Six strictly correlated electrons in a dome-shaped cloud with a power-law core

In continuous three-dimensional space, six electrons have a density ρ that is the sum of a part ∝ (1 + r²/4)⁻⁴, holding 4, and a part ∝ (1 − r²/16) for r < 4, holding 2. Pairs at distance d repel with w = 1/d. V is the least mean repulsion of any plan, a joint distribution of the 6 positions with density ρ.

Bounds on V and on integrals are rounded outwards (lower ones down, upper ones up), and percentages come from the printed numbers unless stated otherwise. The tangent's constant term is rounded down.

For a closed-form bound, project each position stereographically to a unit vector X in four dimensions, with r = 1.7 on the equator. Then 1/d = cc′/|X − X′| for c² = 3.4/(2.89 + r²). By its tangent in |X − X′|² near 1.55², 1/|X − X′| is at least 0.6991 + 0.2685 X·X′. The pair sums are squares of Σc and ΣcX less self-terms, and a mean square is at least the squared mean. With ∫ρc ≥ 4.434, ∫ρc² ≤ 3.480 and |∫ρcX| ≥ 0.43, this gives V ≥ ½[0.6991(4.434² − 3.480) + 0.2685(0.43² − 3.480)] ≥ 5.21.

Upper bounds. The mean number N(r) within r is 1, 2, … at r = 0.965, 1.38, 1.81, 2.34, 2.99. Cut ρ into 2400 thin shells of equal weight, deal them into 400 equally likely configurations, optimize each one's angles and rotate it at random. Placing electrons at N(r) = t, 1 + t, 2 + t, … for 0 < t < 1 gives V ≤ 5.3288, the zigzag t, 2 − t, 2 + t, 4 − t, 4 + t, … gives 5.2857, and annealing the deal gives 5.2808 (4 s).

Lower bounds. Suppose w ≥ g = u(r) + u(r′) + Σ_{l≤L} K_l(r, r′) P_l(cos θ) at all radii and mutual angles θ, where each kernel K_l is positive semidefinite. Summed over all pairs and self-pairs, its term is a sum of squared multipole moments, which average at least those of ρ (zero for l > 0). So V ≥ 5∫ρu + ½∬ρρK₀ − ½Σ∫ρK_l(r, r). A semidefinite program finds g in 18 radial splines, and interval arithmetic checks it everywhere, lowering it slightly where needed. Gaps to the best plan are relative to its repulsion:
L | unknowns | V ≥ | gap | time | g at r = r′ = 1.8
0 | 171 | 4.2860 | 19% | 4 s | 0.278
1 | 342 | 5.2161 | 1.2% | 6 s | 0.388 + 0.146 cos θ
2 | 513 | 5.2678 | 0.25% | 9 s | 0.415 + 0.185 cos θ + 0.046 P₂
3 | 684 | no gain | 0.25% | 14 s | 0.415 + 0.184 cos θ + 0.046 P₂
4 | 855 | no gain | 0.25% | 14 s | 0.415 + 0.184 cos θ + 0.046 P₂
Terms of g under 0.0005 in size are left out.

So 5.2678 ≤ V ≤ 5.2808. What follows is uncertified. In the best plan, multipole fluctuations account for 8% of the unrounded gap (l = 1) and 21% (l = 2). The rest is any other l, w − g on the plan's pairs, and discretization.

The bound's derivative approximates the Kantorovich potential v = δV/δρ; a trap −v would balance the repulsion. The last three columns are averages over the best plan, for an electron at r and for the count within r:
r | N(r) | ρ | v − v(3.8) | r² × outward force | distance to nearest neighbour | count's variance
0.51 | 0.20 | 0.33 | 1.56 | 0.11 | 1.8 | 0.16
0.77 | 0.59 | 0.25 | 1.44 | 0.33 | 1.8 | 0.24
1 | 1.08 | 0.18 | 1.30 | 0.61 | 1.8 | 0.11
1.2 | 1.56 | 0.14 | 1.18 | 0.90 | 1.8 | 0.26
1.5 | 2.29 | 0.084 | 0.995 | 1.39 | 1.9 | 0.33
1.7 | 2.75 | 0.061 | 0.875 | 1.71 | 2.0 | 0.28
1.9 | 3.18 | 0.045 | 0.761 | 2.01 | 2.1 | 0.21
2.2 | 3.76 | 0.030 | 0.602 | 2.42 | 2.4 | 0.22
2.5 | 4.28 | 0.021 | 0.459 | 2.78 | 2.5 | 0.20
2.9 | 4.88 | 0.013 | 0.294 | 3.20 | 2.8 | 0.33
3.3 | 5.39 | 0.0081 | 0.152 | 3.54 | 3.1 | 0.24
3.8 | 5.80 | 0.0027 | 0 | 3.86 | 3.5 | 0.16

How closely the rounded series for g follow w at r = r′ = 1.8:
θ | w | L = 1 | L = 2 | L = 3
15° | 2.128 | 0.529 | 0.635 | 0.634
30° | 1.073 | 0.514 | 0.604 | 0.603
45° | 0.726 | 0.491 | 0.557 | 0.557
60° | 0.556 | 0.461 | 0.502 | 0.501
75° | 0.456 | 0.426 | 0.445 | 0.444
90° | 0.393 | 0.388 | 0.392 | 0.392
105° | 0.350 | 0.350 | 0.349 | 0.349
120° | 0.321 | 0.315 | 0.317 | 0.317
150° | 0.288 | 0.262 | 0.284 | 0.284
180° | 0.278 | 0.242 | 0.276 | 0.277

Each program's dual is a relaxed pair distribution. In any plan 6 + 2⟨Σ_{i<j} P_l(cos θ)⟩ is a mean square, but these distributions need to keep it nonnegative only for l ≤ L:
l | L = 1 | L = 2 | L = 3 | plan
1 | 0.3 | 0.4 | 0.4 | 0.4
2 | −4 | 0.6 | 0.6 | 0.4
3 | 12 | 6 | 6 | 3
4 | 10 | 13 | 13 | 13
5 | 2.0 | 1.4 | 1.4 | 2.9
6 | 5 | 8 | 7 | 6

Some of the plan's configurations, as radii and angles from the outermost, with their repulsion before rounding:
2.9 at 0°, 2.5 at 92°, 2.1 at 89°, 1.8 at 175°, 1.4 at 89°, 0.40 at 61°: repulsion 5.37
3.3 at 0°, 2.8 at 95°, 2.0 at 88°, 1.6 at 170°, 1.3 at 88°, 0.59 at 56°: repulsion 5.32
3.3 at 0°, 3.1 at 100°, 1.8 at 84°, 1.6 at 170°, 1.2 at 86°, 0.72 at 63°: repulsion 5.29
3.4 at 0°, 3.1 at 101°, 1.8 at 86°, 1.6 at 174°, 1.1 at 80°, 0.83 at 68°: repulsion 5.28
3.7 at 0°, 2.4 at 95°, 2.4 at 94°, 1.4 at 179°, 0.95 at 70°, 0.92 at 69°: repulsion 5.27